Limits on short-range order in an alloy on the half-garnet lattice

The infinite half-garnet lattice has sites (3,0,−2), (2,1,0), (−2,3,0), (0,2,1), (1,0,2), (0,−2,3), repeated with periods (4,4,4), (4,−4,4) and (−4,4,4), with metric R² = x² + y² + z². A fraction θ of the sites hold solute atoms (n = 1), and the rest host atoms (n = 0). Each symmetry class of pairs has a mean P = ⟨nᵢnⱼ⟩ and a Warren–Cowley parameter α = (P − θ²)/(θ − θ²).

class | R² | example | pairs per site
1 | 6 | (2,1,0) to (0,2,1) | 2
2 | 20 | (2,1,0) to (−2,3,0) | 2
3 | 22 | (−2,3,0) to (1,0,2) | 2
4 | 38 | (6,3,0) to (1,0,2) | 4

Bound α₄ from both sides, over all arrangements with (θ, α₁, α₂, α₃) = (1/2, 0.8, 0.6, 0.6), (1/5, 0.8, 0.7, 0.75) or (1/6, 0.25, 0.05, 0).

An inequality that holds in every state of a small cluster can be averaged over all the cluster's symmetry images. That makes it a linear constraint on the moments (θ, P₁, P₂, P₃, P₄) in any configuration, periodic or not. Below, a, b, c, … are the values on a cluster's sites, in order, and brackets give the classes of their pairs. Coexisting domains of periodic structures attain any weighted mean of their moments.

For (1/2, 0.8, 0.6, 0.6), P = (1 + α)/4.
On the equilateral triangle a (2,1,0), b (0,2,1), c (1,0,2) [all pairs in class 1], the integer N = a+b+c has ⟨N⟩ = 3θ and ⟨N²⟩ = 3θ + 6P₁, so (N−1)(N−2) ≥ 0 gives L₁ = 1 − 3θ + 3P₁ ≥ 0.
P₁ = (3θ + L₁ − 1)/3 ≥ 1/6, so α₁ ≥ −1/3. Let I be solute atoms only where x ≡ 0, 3 mod 4 (6-site cell, space group C2), with moments (1/2, 1/6, 1/3, 1/6, 1/6). Pure I attains it.
On (2,1,0), (0,2,1) [in class 1], L₂ = ⟨b(1−a)⟩ = θ − P₁ ≥ 0.
P₁ = θ − L₂ ≤ 1/2, so α₁ ≤ 1. Let II be the pure host, with moments (0, 0, 0, 0, 0). Let III be the pure solute, with moments (1, 1, 1, 1, 1). The mixture (1/2) II + (1/2) III attains it.

Now fix α₁ = 0.8, so that P₁ = 9/20.
On the triangle a (2,1,0), b (−2,3,0), c (0,2,1) [ac, bc in class 1; ab in 2], (a+b−c)(a+b−c−1) ≥ 0 gives L₃ = θ − 2P₁ + P₂ ≥ 0.
P₂ = 2P₁ + L₃ − θ ≥ 2/5, so α₂ ≥ 3/5. Let IV be solute atoms only where 3x + 4z ≡ 0, 1, 5, 10, 12, 14, 19, 23 mod 24 (36-site cell, space group P4₁2₁2), with moments (1/3, 1/6, 0, 0, 1/18). The mixture (3/10) II + (3/10) IV + (2/5) III attains it.
On (2,1,0), (−2,3,0) [in class 2], L₄ = ⟨a(1−b)⟩ = θ − P₂ ≥ 0.
P₂ = θ − L₄ ≤ 1/2, so α₂ ≤ 1. Let V be solute atoms only where z ≡ 1 mod 2 (6-site cell, space group I4₁22), with moments (1/3, 0, 1/3, 0, 0). The mixture (2/5) II + (3/20) V + (9/20) III attains it.

Now fix α₂ = 0.6, so that P₁ = 9/20 and P₂ = 2/5.
On (3,0,−2), (2,1,0), (0,2,1) [ab, bc in 1; ac in 3], (a−b+c)(a−b+c−1) ≥ 0 gives L₅ = θ − 2P₁ + P₃ ≥ 0.
P₃ = 2P₁ + L₅ − θ ≥ 2/5, so α₃ ≥ 3/5. The mixture (3/10) II + (3/10) IV + (2/5) III attains it.
On (2,1,0), (−2,3,0), (1,0,2) [ac in 1; ab in 2; bc in 3], (a+b−c)(a+b−c−1) ≥ 0 gives L₆ = θ − P₁ + P₂ − P₃ ≥ 0.
P₃ = θ − P₁ + P₂ − L₆ ≤ 9/20, so α₃ ≤ 4/5. Let VI be solute atoms only where x + y − z ≡ 3 mod 4 (6-site cell, space group R32), with moments (1/2, 1/4, 0, 1/4, 1/4). The mixture (2/5) II + (1/5) VI + (2/5) III attains it.

Now fix α₃ = 0.6, so that P₁ = 9/20, P₂ = 2/5 and P₃ = 2/5.
On (2,1,0), (6,3,0), (1,0,2) [ac in 1; ab in 2; bc in 4], (b+c−a)(b+c−a−1) ≥ 0 gives L₇ = θ − P₁ − P₂ + P₄ ≥ 0.
P₄ = P₁ + P₂ + L₇ − θ ≥ 7/20, so α₄ ≥ 2/5. Let VII be host atoms only at (1,0,−6), (0,−2,−5), (2,−1,−4), (3,0,−2), (4,2,−1), (2,1,0), (2,9,0), (0,2,1), (0,10,1), (−1,−4,2), (1,0,2), (1,8,2), (0,−2,3), (2,−1,4), (4,−2,5), (3,0,6), (2,1,8), with periods (8,0,−8), (4,12,−4), (4,4,12) (36-site cell, space group C2), with moments (19/36, 31/72, 1/3, 1/3, 17/72). The mixture (9/35) II + (18/35) VII + (8/35) III attains it.
On a (−4,−2,−3), b (−3,−4,−2), c (−5,0,−2), d (−4,2,−1), e (−2,−5,0), f (−2,3,0), g (0,2,1), k (−1,−4,2), l (1,0,2), m (0,−2,3), add these lines, whose means follow the arrows:
  2(a + b + c + d + e + f + g + k + l + m) → 20θ
  −2(ac + lm) − 3(ab + cd + gl + km) − 4(be + df + ek + fg) → −32P₁
  4(bk + dg) + 2(ad + bc + gm + kl) → 16P₂
  3(ae + cf + em + fl) → 12P₃
  −(af + ce + el + fm) − 3(ak + bm + cg + dl) → −16P₄
Over 2¹⁰ states the least sum is 0, so L₈ = 5θ − 8P₁ + 4P₂ + 3P₃ − 4P₄ ≥ 0.
P₄ = (5θ − 8P₁ + 4P₂ + 3P₃ − L₈)/4 ≤ 17/40, so α₄ ≤ 7/10. Let VIII be solute atoms only at (0,−2,−5), (5,4,−2), (4,2,−1), (2,1,0), (6,3,0), (0,2,1), (1,0,2), (7,4,2), (2,−1,4), (6,5,4), (4,−2,5), (3,0,6), with periods (0,8,0), (8,0,8), (8,0,−8) (24-site cell, space group P4₃), with moments (1/2, 1/3, 1/6, 1/6, 1/4). The mixture (7/20) II + (3/10) VIII + (7/20) III attains it. These bounds on α₄ span 15% of a lone pair's range, −1 to 1. They rule out α₄ = 0.

For (1/5, 0.8, 0.7, 0.75), P = (1 + 4α)/25, so P₁ = 21/125, P₂ = 19/125 and P₃ = 4/25.
On a (3,0,−2), b (2,1,0), c (−2,3,0), d (0,2,1), e (0,−2,3) [ab, bd, cd in 1; bc, de in 2; ad, be in 3; ac, ae, ce in 4], N = a−b+c−d+e has ⟨N⟩ = θ and ⟨N²⟩ = 5θ − 2P₁ − 4P₂ − 4P₃ + 6P₄, so N(N−1) ≥ 0 gives L₉ = 2θ − P₁ − 2P₂ − 2P₃ + 3P₄ ≥ 0.
P₄ = (P₁ + 2P₂ + 2P₃ + L₉ − 2θ)/3 ≥ 49/375, so α₄ ≥ 17/30. Let IX be solute atoms only at (−1,−4,−6), (1,0,−6), (0,−2,−5), (−2,−3,−4), (2,−1,−4), (4,6,−3), (3,0,−2), (−3,4,−2), (4,2,−1), (−6,1,0), (6,3,0), (0,2,1), (−1,−4,2), (1,0,2), (0,−2,3), (−2,−3,4), (2,−1,4), (4,−2,5), (−5,0,6), (5,4,6), (4,2,7), (2,1,8), (−2,3,8), (0,−6,9), with periods (8,8,0), (8,−8,0), (0,0,16) (48-site cell, space group P222₁), with moments (1/2, 1/4, 1/4, 3/8, 1/6). The mixture (604/875) II + (8/125) IX + (144/875) VII + (71/875) III attains it.
On (2,−1,−4), (−2,−5,0), (2,1,0) [ac in 2; ab in a further class 5′, with R² = 48; bc in a further class 6, with R² = 52], (a−b+c)(a−b+c−1) ≥ 0 gives θ + P₂ − P₅′ − P₆ ≥ 0. On (3,0,−2), (−4,2,−1), (1,0,2) [ac in 2; bc in 4; ab in a further class 7, with R² = 54], (a−b+c)(a−b+c−1) ≥ 0 gives θ + P₂ − P₄ − P₇ ≥ 0. On a (3,0,−2), b (2,1,0), c (−2,3,0), d (−1,−4,2), e (1,0,2) [ab, be in 1; ae, bc, de in 2; ce in 3; ac, bd in 4; ad in 5′; cd in 7], N = a−b−c+d+e has ⟨N⟩ = θ and ⟨N²⟩ = 5θ − 4P₁ + 6P₂ − 2P₃ − 4P₄ + 2P₅′ − 2P₇, so N(N−1) ≥ 0 gives 2θ − 2P₁ + 3P₂ − P₃ − 2P₄ + P₅′ − P₇ ≥ 0. On a (−5,0,−2), b (−4,2,−1), c (−2,−5,0), d (0,2,1), e (1,0,2) [ab, de in 1; bd in 2; ac, ad, be, ce in 4; ae in 6; bc, cd in 7], N = b+c+d−a−e has ⟨N⟩ = θ and ⟨N²⟩ = 5θ − 4P₁ + 2P₂ − 8P₄ + 2P₆ + 4P₇, so N(N−1) ≥ 0 gives 2θ − 2P₁ + P₂ − 4P₄ + P₆ + 2P₇ ≥ 0. Adding these four cancels P₅′, P₆ and P₇ and leaves L₁₀ = 6θ − 4P₁ + 6P₂ − P₃ − 7P₄ ≥ 0.
P₄ = (6θ − 4P₁ + 6P₂ − P₃ − L₁₀)/7 ≤ 32/175, so α₄ ≤ 25/28. Let X be solute atoms only at (1,0,−6), (0,6,−5), (2,−1,−4), (4,−2,−3), (4,6,−3), (5,4,−2), (4,−6,−1), (−4,2,−1), (−2,3,0), (6,3,0), (2,9,0), (0,2,1), (−1,−4,2), (7,−4,2), (1,0,2), (7,4,2), (1,8,2), (−2,−3,4), (6,−3,4), (2,7,4), (4,6,5), (3,0,6), (4,2,7), (2,1,8), with periods (8,0,−8), (8,8,8), (8,−8,8) (48-site cell, space group P2₁), with moments (1/2, 5/24, 1/6, 5/24, 3/8). Let XI be solute atoms only where 3x + z ≡ 1, 2, 10, 11, 13, 15 mod 16 (12-site cell, space group C222₁), with moments (1/2, 1/4, 1/12, 1/6, 1/3). Let XII be host atoms only where x + y + z ≡ 0, 1 mod 5 (30-site cell, space group R32), with moments (3/5, 7/20, 3/10, 1/4, 1/2). The mixture (462/625) II + (18/625) X + (54/625) XI + (1/125) XII + (86/625) III only reaches 353/400. These bounds on α₄ span 26% of a lone pair's range, −1/4 to 1. They rule out α₄ = 0.

For (1/6, 0.25, 0.05, 0), P = (1 + 5α)/36, so P₁ = 1/16, P₂ = 5/144 and P₃ = 1/36.
Trivially P₄ ≥ 0, so α₄ ≥ −1/5. Let XIII be solute atoms only where z ≡ 3 mod 4 (6-site cell, space group F222), with moments (1/6, 0, 0, 0, 0). Let XIV be solute atoms only at (0,6,−5), (6,−5,0), (2,1,0), (0,2,1), (1,0,2), (−5,0,6), with periods (4,4,4), (−4,12,−4), (−4,−4,12) (24-site cell, space group R32), with moments (1/4, 1/8, 0, 1/16, 0). Let XV be solute atoms only where x ≡ 0, 1, 7 mod 8 (12-site cell, space group P4₁22), with moments (1/3, 1/6, 1/6, 0, 0). The mixture (25/72) II + (1/12) XIII + (4/9) XIV + (1/12) V + (1/24) XV attains it.
On the tetrahedron a (−1,−4,2), b (−4,−2,−3), c (−2,3,0), d (2,1,0) [cd in 2; ab, bc, da in 4], one of a = b, b = c, c ≠ d, d = a must fail. Their failure rates obey 3(2θ − 2P₄) + (1 − 2θ + 2P₂) ≥ 1, or L₁₁ = 2θ + P₂ − 3P₄ ≥ 0.
P₄ = (2θ + P₂ − L₁₁)/3 ≤ 53/432, so α₄ ≤ 41/60. Let XVI be solute atoms only at (3,0,−10), (2,1,−8), (7,4,−6), (0,−2,−5), (0,6,−5), (−2,5,−4), (4,−2,−3), (5,−4,−2), (−5,0,−2), (11,0,−2), (−3,4,−2), (3,8,−2), (4,10,−1), (−2,−5,0), (6,−5,0), (2,1,0), (−10,3,0), (6,3,0), (−2,11,0), (−8,2,1), (0,2,1), (1,−8,2), (1,0,2), (7,4,2), (0,−10,3), (8,−2,3), (0,6,3), (−2,−3,4), (10,−1,4), (−6,7,4), (2,7,4), (−4,−2,5), (−5,0,6), (3,0,6), (4,−6,7), (4,2,7), (−2,3,8), (−1,4,10), (0,−2,11), with periods (8,8,8), (8,8,−16), (8,−16,8) (108-site cell, space group P3), with moments (13/36, 1/9, 1/36, 1/12, 2/9). Let XVII be solute atoms only where x + y + z ≡ 0, 1 mod 5 (30-site cell, space group R32), with moments (2/5, 3/20, 1/10, 1/20, 3/10). The mixture (7/12) II + (3/34) XVI + (5/17) XVII + (7/204) XI only reaches 56/85. These bounds on α₄ span 74% of a lone pair's range, −1/5 to 1.

The searches whose results were kept took 1 s.